Bounds on the magnetization of the Hubbard model on a chain with four-rings and five sites per cell at n = 1

Spin-½ electrons move on an infinite one-dimensional lattice with sites A, B, C, D and E in each cell. Each cell's bonds, with the far end's cell offset in brackets, are of four types:
  α: A–B, A–D, B–E, D–E
  β: B–C, C–D
  γ: A–E(1)
  δ: B–D(1), D–B(1)
Coordination numbers are 3 for A and E, 5 for B and D, and 2 for C.

  H = −Σ_bonds t T_ij + Σ_sites (U/2) q_i²,

with T_ij = Σ_σ (c†_iσ c_jσ + h.c.) and q_i = n_i − 1. Here t = 1 and U = 4. There is n = 1 electron per site. Let m be twice the total Sᶻ per site, and e(m) the lowest energy per site at that m. How large can m be in a ground state, with and without a field term −b m?

Bounds are rounded outwards (lower ones down, upper ones up), the lines' intercepts down and trial values Φ up; a tiny safety margin can shift even round values. Percentages come from the printed numbers, and the percentage of saturation is rounded up.

Lower bounds come from Anderson's argument. In a symmetry-averaged state equivalent terms have equal means, so one cell of H − 2bSᶻ has the same mean as any cluster operator h with the same total coefficient for each type of term. That mean is at least the lowest level of h over all particle numbers, or the sum of these if several clusters share h. The equivalent sites are A ~ E and B ~ D. The coefficients are optimized on the sites A0 B0 D1 E1 (I) and A0 B0 C0 D0 (II), and then on A0 B0 C0 D0 B1 C1 D1 E1, in 6 s a point. Sites are named by position, so B1 is site B of cell 1. Upper bounds are from matrix-product states of bond dimension up to 56. The gap between the two is given relative to the energy 0.787 that the lowest trial state gains over uncorrelated sites, filled at random so as to minimize just the on-site terms. These have energy 0.

At m = 1/5, with sites numbered from 1 as listed, the coefficients on four sites, at b = 0.09, round to
  h on I = −2.68(T_12 + T_34)/2 − T_14 − 2 T_23 + 2.72(q_1² + q_4²)/2 + 3.87(q_2² + q_3²)/2 − 0.43(Sᶻ_1 + Sᶻ_4)/2 − 0.33(Sᶻ_2 + Sᶻ_3)/2.
  h on II = −1.32(T_12 + T_14)/2 − 2(T_23 + T_34)/2 + 1.28 q_1² + 0.13(q_2² + q_4²)/2 + 2 q_3² + 0.07 Sᶻ_1 − 0.03(Sᶻ_2 + Sᶻ_4)/2 − 0.18 Sᶻ_3.
With 0, 1, 2, … electrons the lowest levels are about 6.59, 1.80, −2.00, −3.13, −3.966, −3.13, −2.00, 1.80, 6.59 on I; 3.41, 0.47, −1.64, −2.340, −2.381, −2.340, −1.64, 0.47, 3.41 on II. The proved minima give e ≥ [−3.9664 − 2.3806 + 0.09]/5 ≥ −1.252. A separate certificate, not shown, has less rounded coefficients, and its own minima over all particle numbers give −1.251.

At m = 13/15, the coefficients on four sites, at b = 2.63, round to
  h on I = −2.78(T_12 + T_34)/2 − T_14 − 2 T_23 + 2.74(q_1² + q_4²)/2 + 3.42(q_2² + q_3²)/2 − 8.11(Sᶻ_1 + Sᶻ_4)/2 − 7.94(Sᶻ_2 + Sᶻ_3)/2.
  h on II = −1.22(T_12 + T_14)/2 − 2(T_23 + T_34)/2 + 1.26 q_1² + 0.58(q_2² + q_4²)/2 + 2 q_3² − 2.41 Sᶻ_1 − 2.58(Sᶻ_2 + Sᶻ_4)/2 − 5.26 Sᶻ_3.
The levels are about 6.16, −0.42, −3.93, −7.41, −8.025, −7.41, −3.93, −0.42, 6.16 on I; 3.84, −1.30, −4.03, −4.96, −5.125, −4.96, −4.03, −1.30, 3.84 on II. The proved minima give e ≥ [−8.0251 − 5.1251 + 2.63 × 13/3]/5 ≥ −0.351.

The table's other lower bounds, including all those on 8 sites, come from separate certificates that are not shown. Unless stated otherwise, what follows uses the better lower bound in each row. Full polarization is m = 1. Each certificate holds at every m, as a line of slope b below e(m).
m | lower bound, 4 sites | lower bound, 8 sites | upper bound | gap | the better bound's line
0 | −1.269 | −1.063 | −0.787 | 35% | −1.063
1/5 | −1.251 | −1.033 | −0.747 | 36% | −1.065 + 0.156m
2/5 | −1.232 | −0.955 | −0.691 | 34% | −1.19 + 0.586m
3/5 | −1.051 | −0.801 | −0.572 | 29% | −1.668 + 1.445m
4/5 | −0.526 | −0.478 | −0.365 | 14% | −2.388 + 2.387m
13/15 | −0.351 | −0.319 | −0.263 | 7.1% | −2.388 + 2.387m
The fully polarized state is a single product state, with e(1) = 0 exactly.

Without a field, no line may lie above a trial energy at the ground state's m. Here the state with m = 0 reaches −0.787, so m ≤ (−0.787 + 1.668)/1.445 ≤ 0.61. That is 61% of saturation at most. The lattice is bipartite with equal sublattices and half filled, so by Lieb's theorem finite periodic samples of even length have singlet ground states. By convexity and spin reversal e(0) is the minimum, so full polarization costs at least 0.000 + 0.787 = 0.787 and at most 0.000 + 1.063 = 1.063 per site. To beat the state with m = 13/15, saturation needs b ≥ (0.000 + 0.263)/(2/15) ≥ 1.972.

In a field, m minimizes e − bm. A line a + sm and a trial value Φ of e − bm then require a + (s − b)m ≤ Φ.
  At b = 0.5 the state with m = 2/5 reaches −0.891, so m ≤ (−0.891 + 2.388)/(2.387 − 0.5) ≤ 0.80.
  At b = 1 the state with m = 3/5 reaches −1.172, so m ≥ (−1.172 + 1.065)/(0.156 − 1) ≥ 0.12 and m ≤ (−1.172 + 2.388)/(2.387 − 1) ≤ 0.88.
  At b = 1.4 the state with m = 4/5 reaches −1.485, so m ≥ (−1.485 + 1.190)/(0.586 − 1.4) ≥ 0.36 and m ≤ (−1.485 + 2.388)/(2.387 − 1.4) ≤ 0.92.
  At b = 1.9 the state with m = 13/15 reaches −1.909, so m ≥ (−1.909 + 1.190)/(0.586 − 1.9) ≥ 0.54 and m ≤ (−1.909 + 2.388)/(2.387 − 1.9) ≤ 0.99.

Convexity also brackets the field that holds a given m between chords (lower limits under 0.01 are left out):
  m = 1/5: b ≤ (−0.365 + 1.033)/0.6 ≤ 1.12
  m = 2/5: b ≤ (−0.365 + 0.955)/0.4 ≤ 1.48
  m = 3/5: b ≤ (0.000 + 0.801)/0.4 ≤ 2.01
  m = 4/5: b ≥ (−0.478 + 0.691)/0.4 ≥ 0.53 and b ≤ (0.000 + 0.478)/0.2 ≤ 2.39
  m = 13/15: b ≥ (−0.319 + 0.572)/(4/15) ≥ 0.94 and b ≤ (0.000 + 0.319)/(2/15) ≤ 2.40